CH₃⁸⁺ as a zigzag, lowest π state: a two-sided bound from Temple's inequality, with the next level bounded by Sturmians

An electron moves around these fixed nuclei, with positions (x, y, z) in bohr:
  1: charge 6 at (0.009, 0.003, 0)
  2: charge 1 at (−0.291, −0.269, 0)
  3: charge 1 at (−0.691, −0.069, 0)
  4: charge 1 at (−0.991, −0.341, 0)
E is the lowest level that is odd in z. In atomic units, without the constant repulsion between the nuclei, H = −∇²/2 + V, where V is the sum over the nuclei of −(charge)/(distance from the nucleus). The lowest such state is χ = z times a positive function, as it has no nodes beyond those that its symmetry forces. Since ∇²χ = 0, ∇²(χf) = χΔf, where Δf = ∇²f + 2∇χ·∇f/χ.
A variational calculation with many Gaussians gives E ≈ −7.943 (computed). It guides the search, but the proof does not rely on it. The task is to bound E from both sides, without a basis set. Proved bounds are rounded outwards at each step, and the window comes from the printed bounds.

Let E₁ be the next level among states that are odd in z, as the lowest one is. On these states (H − E)(H − E₁) ≥ 0, as no level lies between. For a trial state with mean ⟨H⟩ < E₁ and variance σ² = ⟨H²⟩ − ⟨H⟩², that gives
  ⟨H⟩ − σ²/(E₁ − ⟨H⟩) ≤ E ≤ ⟨H⟩ (Temple's inequality).
E₁ may be replaced by a proved lower bound that is still above ⟨H⟩, but not by a variational estimate, which is too high. So first bound E₁ from below.

Let T = (k² − ∇²)/2. By the Birman–Schwinger principle, H has as many levels below −k²/2 as −kT⁻¹V has eigenvalues above k. For one nucleus of charge Z, that operator's eigenvalues are Z/n, and its eigenfunctions are the Sturmians of shell n, which are hydrogen-like orbitals that all have the exponent k. Keep the shells n ≤ N on each nucleus, and raise its other eigenvalues to Z/(N + 1). In the inner product ⟨f|T|g⟩, that gives
  −kT⁻¹V ≤ C + F,
where the number C is the sum of Z/(N + 1) over the nuclei, and F is the sum of Z(1/n − 1/(N + 1)) times the projection on each shell that is kept. F has finite rank, so its eigenvalues are those of a small matrix of the Sturmians' overlaps. These are polynomials times exponentials, such as (1 + kR) exp(−kR) for two 1s Sturmians a distance R apart. If C plus F's second largest eigenvalue on these states is at most k, then E₁ ≥ −k²/2. Here are the smallest such k, rounded up, as shells are added:
  N | size of the matrix | C | k | F's two largest eigenvalues | −k²/2, rounded down
  2 | 4 | 3.000 | 3.25 | 1.188, 0.244 | −5.3
  3 | 16 | 2.250 | 3.06 | 1.893, 0.810 | −4.7
At k = 3.06, the condition was verified in interval arithmetic, which proves E₁ ≥ −4.7.

Terms that are alike share a coefficient, and are written as sums:
  Σ is over all the nuclei
  Σ_A is over nucleus 1
  Σ_B is over nucleus 2
  Σ_C is over nucleus 3
  Σ_D is over nucleus 4
  Σ_K is over the pair (1, 2), 0.40 apart
  Σ_L is over the pair (3, 4), 0.40 apart
  Σ_M is over the pair (2, 3), 0.45 apart
Inside a sum, a is the electron's distance from the first nucleus and b from the second. So |∇a| = 1 and Δa = 4/a, and c = ∇a·∇b is the cosine of the angle between the directions to the two nuclei. Also r² = x² + y² + z².

Now take ψ = χP, with P a combination of Slater-like functions, so that Hψ = χ(VP − ΔP/2). The variance is the mean square of Hψ/ψ − ⟨H⟩, the deviation of the local energy. The tables of regions show where that is large, but do not steer the search. Each round scans a fixed list of functions, with exponents and constants sized from the variational calculation, skipping any that are nearly combinations of those in use. Of the candidates that do not raise ⟨H⟩ too far, it keeps the one that gives the least σ². The others shown are sampled afterwards, favouring a low σ² or ⟨H⟩ but leaving out near-ties with the one kept. These rounds are only computed, and the last state is then treated rigorously.

Using the computed E, draw an exponent at random near 0.9√(−2E), and round it. Start with equal orbitals on all the nuclei, P = Σ(exp(−3.7a)).
Then ⟨H⟩ ≈ −6.73 and σ² ≈ 11. Temple's correction is about 11/2.0 ≈ 5.5.

Round 1. The variance comes from these regions:
  region | probability | share of σ² | mean deviation there
  within 0.2 of nucleus 1 | under 0.5% | 2% | −7
  within 0.2 of nucleus 2 | 1% | 6% | 9
  within 0.2 of nucleus 3 | 1% | 12% | 14
  within 0.2 of nucleus 4 | under 0.5% | 17% | 21
  in between | 87% | 62% | −0.1
  over 1 from every nucleus | 11% | 1% | −0.9
Some of the candidates have these Laplacians:
  f = Σ_L(exp(−1.85a − 1.85b)/(a + b)), Δf = Σ_L((−7.4/(a(a + b)) − 7.4/(b(a + b)) + 6.845(1 + c)/(a + b) − 4/(a(a + b)²) − 4/(b(a + b)²) + 7.4(1 + c)/(a + b)² + 4(1 + c)/(a + b)³) exp(−1.85a − 1.85b)).
  f = Σ_K(exp(−2.96a − 0.74b)), Δf = Σ_K((−11.84/a − 2.96/b + 0.5476(17 + 8c)) exp(−2.96a − 0.74b)).
  f = Σ_L(exp(−3.7a − 1.85b)), Δf = Σ_L((−14.8/a − 7.4/b + 3.4225(5 + 4c)) exp(−3.7a − 1.85b)).
  f = Σ_A(exp(−3.7a)/(2 + a)), Δf = Σ_A((−14.8/(a(2 + a)) + 13.69/(2 + a) − 4/(a(2 + a)²) + 7.4/(2 + a)² + 2/(2 + a)³) exp(−3.7a)).
With the coefficients that minimize σ² for each of the 90 candidates, the results include:
  function | its coefficient | ⟨H⟩ | σ²
  Σ_L(exp(−1.85a − 1.85b)/(a + b)) | −0.58 | −7.117 | 6.93
  Σ_K(exp(−2.96a − 0.74b)) | 33 | −7.921 | 0.293
  Σ_L(exp(−3.7a − 1.85b)) | −1.9 | −7.148 | 6.97
  Σ_A(exp(−3.7a)/(2 + a)) | 16 | −7.789 | 3.17
Keep Σ_K(exp(−2.96a − 0.74b)). Rounded, P = Σ(exp(−3.7a)) + 30 Σ_K(exp(−2.96a − 0.74b)).
Then ⟨H⟩ ≈ −7.922 and σ² ≈ 0.29. Temple's correction is about 0.29/3.2 ≈ 0.091.

Round 2. The variance comes from these regions:
  region | probability | share of σ² | mean deviation there
  within 0.2 of nucleus 1 | 2% | 4% | 0.6
  within 0.2 of nucleus 2 | under 0.5% | 21% | 3.2
  within 0.2 of nucleus 3 | under 0.5% | 1% | −0.4
  within 0.2 of nucleus 4 | under 0.5% | 4% | 8
  in between | 87% | 68% | −0.04
  over 1 from every nucleus | 11% | 2% | 0.14
Some of the candidates have these Laplacians:
  f = Σ_M((a − b) exp(−3.7a)), Δf = Σ_M((4/a − 14.8(a − b)/a − 4/b + 7.4(c − 1) + 13.69(a − b)) exp(−3.7a)).
  f = x exp(−6√(1 + r²)), Δf = (36r²x/(1 + r²) + 6r²x/((1 + r²)√(1 + r²)) − 42x/√(1 + r²)) exp(−6√(1 + r²)).
  f = Σ_K(ab exp(−1.85a − 1.85b)), Δf = Σ_K((4a/b + 4b/a − 3.7a(3 + c) − 3.7b(3 + c) + 2c + 6.845ab(1 + c)) exp(−1.85a − 1.85b)).
  f = Σ_K(exp(−3a − 3b)), Δf = Σ_K((−12/a − 12/b + 18 + 18c) exp(−3a − 3b)).
  f = Σ_K(exp(−5a − 5b)), Δf = Σ_K((−20/a − 20/b + 50 + 50c) exp(−5a − 5b)).
With the coefficients that minimize σ² for each of the 89 candidates, the results include:
  function | its coefficient | ⟨H⟩ | σ²
  Σ_M((a − b) exp(−3.7a)) | 3.7 | −7.928 | 0.184
  x exp(−6√(1 + r²)) | −610 | −7.931 | 0.245
  Σ_K(ab exp(−1.85a − 1.85b)) | 2.3 | −7.919 | 0.274
  Σ_K(exp(−3a − 3b)) | −6.6 | −7.923 | 0.158
  Σ_K(exp(−5a − 5b)) | −10 | −7.925 | 0.165
Keep Σ_K(exp(−3a − 3b)). Rounded, P = Σ(exp(−3.7a)) + 30 Σ_K(exp(−2.96a − 0.74b)) − 6.6 Σ_K(exp(−3a − 3b)).
Then ⟨H⟩ ≈ −7.924 and σ² ≈ 0.16. Temple's correction is about 0.16/3.2 ≈ 0.050.

Round 3. The variance comes from these regions:
  region | probability | share of σ² | mean deviation there
  within 0.2 of nucleus 1 | 1% | 1% | −0.03
  within 0.2 of nucleus 2 | under 0.5% | 1% | −0.4
  within 0.2 of nucleus 3 | under 0.5% | 1% | −0.1
  within 0.2 of nucleus 4 | under 0.5% | 9% | 8
  in between | 87% | 83% | −0.03
  over 1 from every nucleus | 12% | 5% | 0.21
Some of the candidates have these Laplacians:
  f = Σ_A(a exp(−6a)), Δf = Σ_A((4/a − 36 + 36a) exp(−6a)).
  f = Σ_B(a² exp(−3.7a)), Δf = Σ_B((10 − 29.6a + 13.69a²) exp(−3.7a)).
  f = Σ_D(exp(−3.7a)/(2 + a)), Δf = Σ_D((−14.8/(a(2 + a)) + 13.69/(2 + a) − 4/(a(2 + a)²) + 7.4/(2 + a)² + 2/(2 + a)³) exp(−3.7a)).
  f = Σ_B(a³ exp(−3.7a)), Δf = Σ_B((18a − 37a² + 13.69a³) exp(−3.7a)).
With the coefficients that minimize σ² for each of the 88 candidates, the results include:
  function | its coefficient | ⟨H⟩ | σ²
  Σ_A(a exp(−6a)) | no gain (meaning under about 1%)
  Σ_B(a² exp(−3.7a)) | −0.81 | −7.924 | 0.156
  x exp(−6√(1 + r²)) | −640 | −7.936 | 0.101
  Σ_D(exp(−3.7a)/(2 + a)) | −1.7 | −7.928 | 0.111
  Σ_B(a³ exp(−3.7a)) | −0.74 | −7.924 | 0.153
Keep x exp(−6√(1 + r²)). Rounded, P = Σ(exp(−3.7a)) + 35 Σ_K(exp(−2.96a − 0.74b)) − 7 Σ_K(exp(−3a − 3b)) − 600x exp(−6√(1 + r²)).
Then ⟨H⟩ ≈ −7.936 and σ² ≈ 0.10. Temple's correction is about 0.10/3.2 ≈ 0.031.

Round 4. The variance comes from these regions:
  region | probability | share of σ² | mean deviation there
  within 0.2 of nucleus 1 | 1% | 1% | 0.10
  within 0.2 of nucleus 2 | under 0.5% | 1% | −0.21
  within 0.2 of nucleus 3 | under 0.5% | 2% | −0.8
  within 0.2 of nucleus 4 | under 0.5% | 9% | 6
  in between | 87% | 82% | −0.02
  over 1 from every nucleus | 12% | 5% | 0.17
Some of the candidates have these Laplacians:
  f = y exp(−6√(0.3 + r²)), Δf = (36r²y/(0.3 + r²) + 6r²y/((0.3 + r²)√(0.3 + r²)) − 42y/√(0.3 + r²)) exp(−6√(0.3 + r²)).
  f = x² exp(−3.7√(0.3 + r²))/(0.3 + r²), Δf = (2/(0.3 + r²) − 33.3x²/((0.3 + r²)√(0.3 + r²)) − 18x²/(0.3 + r²)² + 13.69r²x²/(0.3 + r²)² + 18.5r²x²/((0.3 + r²)²√(0.3 + r²)) + 8r²x²/(0.3 + r²)³) exp(−3.7√(0.3 + r²)).
  f = Σ_M(ab exp(−1.85a − 1.85b)), Δf = Σ_M((4a/b + 4b/a − 3.7a(3 + c) − 3.7b(3 + c) + 2c + 6.845ab(1 + c)) exp(−1.85a − 1.85b)).
  f = Σ_L((a − b) exp(−3.7a)), Δf = Σ_L((4/a − 14.8(a − b)/a − 4/b + 7.4(c − 1) + 13.69(a − b)) exp(−3.7a)).
  f = Σ_L(exp(−3.7b)/(2 + a)), Δf = Σ_L((−14.8/(b(2 + a)) + 13.69/(2 + a) − 4/(a(2 + a)²) + 7.4c/(2 + a)² + 2/(2 + a)³) exp(−3.7b)).
  f = Σ_L((b² − a²) exp(−6b)), Δf = Σ_L((24a²/b − 48b − 36a² + 24ac + 36b²) exp(−6b)).
With the coefficients that minimize σ² for each of the 87 candidates, the results include:
  function | its coefficient | ⟨H⟩ | σ²
  y exp(−6√(0.3 + r²)) | 27 | −7.9367 | 0.0923
  x² exp(−3.7√(0.3 + r²))/(0.3 + r²) | 13 | −7.9388 | 0.0596
  Σ_M(ab exp(−1.85a − 1.85b)) | −0.98 | −7.9364 | 0.0977
  Σ_L((a − b) exp(−3.7a)) | −1.5 | −7.9370 | 0.0854
  Σ_L(exp(−3.7b)/(2 + a)) | −1.9 | −7.9375 | 0.0664
  Σ_L((b² − a²) exp(−6b)) | 3.2 | −7.9374 | 0.0758
Keep x² exp(−3.7√(0.3 + r²))/(0.3 + r²). Rounded, P = Σ(exp(−3.7a)) + 40 Σ_K(exp(−2.96a − 0.74b)) − 8 Σ_K(exp(−3a − 3b)) − 1000x exp(−6√(1 + r²)) + 13x² exp(−3.7√(0.3 + r²))/(0.3 + r²).
Then ⟨H⟩ ≈ −7.939 and σ² ≈ 0.061. Temple's correction is about 0.061/3.2 ≈ 0.019.

Round 5. The variance comes from these regions:
  region | probability | share of σ² | mean deviation there
  within 0.2 of nucleus 1 | 1% | 2% | −0.10
  within 0.2 of nucleus 2 | under 0.5% | 1% | −0.29
  within 0.2 of nucleus 3 | under 0.5% | 2% | −1.0
  within 0.2 of nucleus 4 | under 0.5% | 10% | 5
  in between | 87% | 75% | −0.02
  over 1 from every nucleus | 12% | 10% | 0.16
Some of the candidates have these Laplacians:
  f = Σ_M(exp(−1.85a − 3.7b)), Δf = Σ_M((−7.4/a − 14.8/b + 3.4225(5 + 4c)) exp(−1.85a − 3.7b)).
  f = Σ_L((b² − a²) exp(−10b)), Δf = Σ_L((40a²/b − 80b − 100a² + 40ac + 100b²) exp(−10b)).
  f = Σ_M(exp(−1.85a − 1.85b)/(a + b)), Δf = Σ_M((−7.4/(a(a + b)) − 7.4/(b(a + b)) + 6.845(1 + c)/(a + b) − 4/(a(a + b)²) − 4/(b(a + b)²) + 7.4(1 + c)/(a + b)² + 4(1 + c)/(a + b)³) exp(−1.85a − 1.85b)).
  f = r² exp(−3.7√(1 + r²)), Δf = (10 + 13.69r⁴/(1 + r²) + 3.7r⁴/((1 + r²)√(1 + r²)) − 33.3r²/√(1 + r²)) exp(−3.7√(1 + r²)).
  f = Σ_L(exp(−1.85a − 3.7b)), Δf = Σ_L((−7.4/a − 14.8/b + 3.4225(5 + 4c)) exp(−1.85a − 3.7b)).
With the coefficients that minimize σ² for each of the 86 candidates, the results include:
  function | its coefficient | ⟨H⟩ | σ²
  Σ_M(exp(−1.85a − 3.7b)) | 3.5 | −7.9401 | 0.0380
  Σ_L((b² − a²) exp(−10b)) | 3.3 | −7.9390 | 0.0514
  Σ_M(exp(−1.85a − 1.85b)/(a + b)) | 0.99 | −7.9397 | 0.0408
  r² exp(−3.7√(1 + r²)) | −4.2 | −7.9402 | 0.0546
  Σ_L(exp(−1.85a − 3.7b)) | −0.95 | −7.9384 | 0.0540
  Σ_A(a exp(−6a)) | no gain
Keep Σ_M(exp(−1.85a − 3.7b)). Rounded, P = Σ(exp(−3.7a)) + 65 Σ_K(exp(−2.96a − 0.74b)) − 13 Σ_K(exp(−3a − 3b)) − 1400x exp(−6√(1 + r²)) + 20x² exp(−3.7√(0.3 + r²))/(0.3 + r²) + 3.5 Σ_M(exp(−1.85a − 3.7b)).
Then ⟨H⟩ ≈ −7.940 and σ² ≈ 0.039. Temple's correction is about 0.039/3.2 ≈ 0.012.

Round 6. The variance comes from these regions:
  region | probability | share of σ² | mean deviation there
  within 0.2 of nucleus 1 | 1% | 4% | −0.10
  within 0.2 of nucleus 2 | under 0.5% | 2% | −0.29
  within 0.2 of nucleus 3 | under 0.5% | 9% | 1.3
  within 0.2 of nucleus 4 | under 0.5% | 3% | 1.8
  in between | 87% | 66% | −0.02
  over 1 from every nucleus | 12% | 16% | 0.16
Some of the candidates have these Laplacians:
  f = Σ_L(ab exp(−1.85a − 1.85b)), Δf = Σ_L((4a/b + 4b/a − 3.7a(3 + c) − 3.7b(3 + c) + 2c + 6.845ab(1 + c)) exp(−1.85a − 1.85b)).
  f = x² exp(−3.7√(1 + r²))/(1 + r²), Δf = (2/(1 + r²) − 33.3x²/((1 + r²)√(1 + r²)) − 18x²/(1 + r²)² + 13.69r²x²/(1 + r²)² + 18.5r²x²/((1 + r²)²√(1 + r²)) + 8r²x²/(1 + r²)³) exp(−3.7√(1 + r²)).
  f = y exp(−3.7√(0.3 + r²))/(0.3 + r²), Δf = (−25.9y/((0.3 + r²)√(0.3 + r²)) − 14y/(0.3 + r²)² + 13.69r²y/(0.3 + r²)² + 18.5r²y/((0.3 + r²)²√(0.3 + r²)) + 8r²y/(0.3 + r²)³) exp(−3.7√(0.3 + r²)).
  f = Σ_A(a³ exp(−3.7a)), Δf = Σ_A((18a − 37a² + 13.69a³) exp(−3.7a)).
With the coefficients that minimize σ² for each of the 85 candidates, the results include:
  function | its coefficient | ⟨H⟩ | σ²
  y exp(−6√(0.3 + r²)) | 47 | −7.9407 | 0.0299
  Σ_A(exp(−3.7a)/(2 + a)) | 2.1 | −7.9403 | 0.0372
  Σ_L(ab exp(−1.85a − 1.85b)) | no gain
  x² exp(−3.7√(1 + r²))/(1 + r²) | −19 | −7.9402 | 0.0375
  y exp(−3.7√(0.3 + r²))/(0.3 + r²) | 5.1 | −7.9407 | 0.0285
  Σ_A(a³ exp(−3.7a)) | −1.1 | −7.9409 | 0.0345
Keep y exp(−3.7√(0.3 + r²))/(0.3 + r²). Rounded, P = Σ(exp(−3.7a)) + 65 Σ_K(exp(−2.96a − 0.74b)) − 12 Σ_K(exp(−3a − 3b)) − 1400x exp(−6√(1 + r²)) + 20x² exp(−3.7√(0.3 + r²))/(0.3 + r²) + 3.5 Σ_M(exp(−1.85a − 3.7b)) + 5y exp(−3.7√(0.3 + r²))/(0.3 + r²).
Then ⟨H⟩ ≈ −7.9406 and σ² ≈ 0.029. Temple's correction is about 0.029/3.2 ≈ 0.0091.

Round 7. The variance comes from these regions:
  region | probability | share of σ² | mean deviation there
  within 0.2 of nucleus 1 | 1% | 5% | −0.05
  within 0.2 of nucleus 3 | under 0.5% | 12% | 1.3
  within 0.2 of nucleus 4 | under 0.5% | 4% | 1.8
  over 1 from every nucleus | 12% | 20% | 0.16
  elsewhere | 87% | 59% | −0.02
Some of the candidates have these Laplacians:
  f = exp(−3.7√(0.3 + r²)), Δf = (13.69r²/(0.3 + r²) + 3.7r²/((0.3 + r²)√(0.3 + r²)) − 18.5/√(0.3 + r²)) exp(−3.7√(0.3 + r²)).
  f = Σ_C(a exp(−6a)), Δf = Σ_C((4/a − 36 + 36a) exp(−6a)).
  f = Σ_C(a² exp(−6a)), Δf = Σ_C((10 − 48a + 36a²) exp(−6a)).
With the coefficients that minimize σ² for each of the 84 candidates, the results include:
  function | its coefficient | ⟨H⟩ | σ²
  exp(−3.7√(0.3 + r²)) | no gain
  Σ_C(a exp(−6a)) | 8.3 | −7.9410 | 0.0217
  Σ_C(a² exp(−6a)) | 41 | −7.9414 | 0.0185
  Σ_A(a³ exp(−3.7a)) | −1.1 | −7.9415 | 0.0251
Keep Σ_C(a² exp(−6a)). Rounded, P = Σ(exp(−3.7a)) + 110 Σ_K(exp(−2.96a − 0.74b)) − 20 Σ_K(exp(−3a − 3b)) − 1800x exp(−6√(1 + r²)) + 20x² exp(−3.7√(0.3 + r²))/(0.3 + r²) + 10 Σ_M(exp(−1.85a − 3.7b)) + 9y exp(−3.7√(0.3 + r²))/(0.3 + r²) + 40 Σ_C(a² exp(−6a)).
Then ⟨H⟩ ≈ −7.9413 and σ² ≈ 0.019. Temple's correction is about 0.019/3.2 ≈ 0.0059.
One more round still finds a gain, but only seven rounds were planned, so stop here.

For the last state kept, integration with interval arithmetic on boxes, with separate bounds at the nuclei and far away, gives −7.94176 ≤ ⟨H⟩ ≤ −7.94077 and σ² ≤ 0.0192. Temple's correction is at most 0.0192/3.24 ≤ 0.00593, which proves −7.94769 ≤ E ≤ −7.94077, a window of 0.0069.